Bounds on the magnetization curve of the spin-3/2 Heisenberg antiferromagnet on the body-centred cubic lattice

Spins 3/2 sit on the infinite body-centred cubic lattice. Its 3D cell has one site (A), and A(1,0,0) is A shifted by (1,0,0) cells. Each cell's four bonds are equivalent, with J = 1: A–A(1,0,0), A–A(0,1,0), A–A(0,0,1), A–A(1,1,1).
H = Σ J Sᵢ·Sⱼ − h Σ Sᶻᵢ counts each bond once, with ħ = 1. Bound the ground-state energy per site e at every h ≥ 0, and the field h* at which all spins become polarized.

Decimal bounds and ranges are rounded outwards (lower ends down, upper ends up). Gaps come from the rounded bounds.

Let c be the mean of ⟨S·S⟩ over the bonds, and m that of ⟨Sᶻ⟩. Then e = 4c − hm. A piece with total spin T has Tᶻ ≤ T, so any rising line under its levels, plotted against T, is an operator inequality in Tᶻ. Averaged over the piece's symmetry copies, it holds for these means in any state. S₁, S₂, … are a piece's spins as listed, and a sum of spins shares its letter with its quantum number.

The bond A–A(1,0,0) has levels −15/4, −11/4, −3/4, 9/4 at T = 0, 1, 2, 3, so c ≥ max[−15/4, 2m − 15/4, 4m − 19/4, 6m − 27/4].
(a) On the eight-arm star {A, A(1,0,0), A(−1,0,0), A(0,1,0), A(0,−1,0), A(0,0,1), A(0,0,−1), A(1,1,1), A(−1,−1,−1)}, K = S₂+…+S₉ and T = S₁+K give S₁·K = (1/2)T(T+1) − (1/2)K(K+1) − 15/8. Its lowest level for each T is −9/2, −6, −15/2, −9, −21/2, −12, −27/2, −15, −33/2, −18, −39/2, −8, 9/2, 18 at T = 1/2, 3/2, 5/2, 7/2, 9/2, 11/2, 13/2, 15/2, 17/2, 19/2, 21/2, 23/2, 25/2, 27/2, and Tᶻ averages to 9m. So
  8c ≥ max[−39/2, (207/2)m − 561/4, (225/2)m − 607/4, (243/2)m − 657/4].
(b) On the complete bipartite graph of 2 + 4 sites {A, A(1,1,0), A(1,0,0), A(0,1,0), A(0,0,−1), A(1,1,1)}, K = S₁+S₂, L = S₃+S₄+S₅+S₆ and T = K+L give K·L = (1/2)T(T+1) − (1/2)L(L+1) − (1/2)K(K+1). Its lowest level for each T is −12, −15, −18, −21, −17, −12, −6, 1, 9, 18 at T = 0, 1, 2, 3, 4, 5, 6, 7, 8, 9, and Tᶻ averages to 6m. So
  8c ≥ max[−21, 24m − 33, 30m − 37, 36m − 42, 42m − 48, 48m − 55, 54m − 63].

Minimizing e under these, with c ≤ 9/4 and |m| ≤ 3/2, gives a broken line:
h | optimal c | optimal m | e ≥
0 to 12 | −39/16 | 9/16 | −39/4 − (9/16)h
12 to 16 | −9/4 | 5/8 | −9 − (5/8)h
16 to 24 | −3/4 | 1 | −3 − h
above 24 | 9/4 | 3/2 | 9 − (3/2)h
As e is concave in h, and its slope is at least −3/2, only the corners need proof, each by a positive combination of the inequalities:
  h = 0: e = 4c ≥ −39/4
  h = 12: e = 4(c − 3m) ≥ −33/2
  h = 16: e = 4(c − 4m) ≥ −19
  h = 24: e = 4(c − 6m) ≥ −27

Trial states give upper bounds. In the cone state the spins have an azimuth advancing by 180°, 180° and 180° per cell along the axes, and one polar angle θ. So e ≤ −9 sin²θ + 9 cos²θ − (3/2)h cos θ, which is least at cos θ = (1/24)h, up to 1.
State 1 has all spins up: c = 9/4 and m = 3/2, so e ≤ 9 − (3/2)h.

The pieces are added one at a time below. Gaps are relative to 9.000, the size of the trial energy at h = 0. The last column is what the inequalities allow once e is at most the trial energy, before that is rounded.
h | e ≥ from bonds | with (a) | with (b) | e ≤ | gap | m over its saturated value
0 | −15.000 | −9.750 | −9.750 | −9.000 (cone) | 8.3% | ≤ 0.42
5 | −15.000 | −12.641 | −12.563 | −9.781 (cone) | 31% | ≤ 0.56
10 | −16.000 | −15.532 | −15.375 | −12.125 (cone) | 36% | 0.15 to 0.71
15 | −18.500 | −18.422 | −18.375 | −16.031 (cone) | 26% | 0.27 to 0.82
20 | −23.000 | −23.000 | −23.000 | −21.500 (cone) | 17% | 0.41 to 0.92

Above h = 24 the lower bound equals the polarized state's energy, so h* ≤ 24. The cone is lower than that state up to h = 24. So h* = 24 exactly.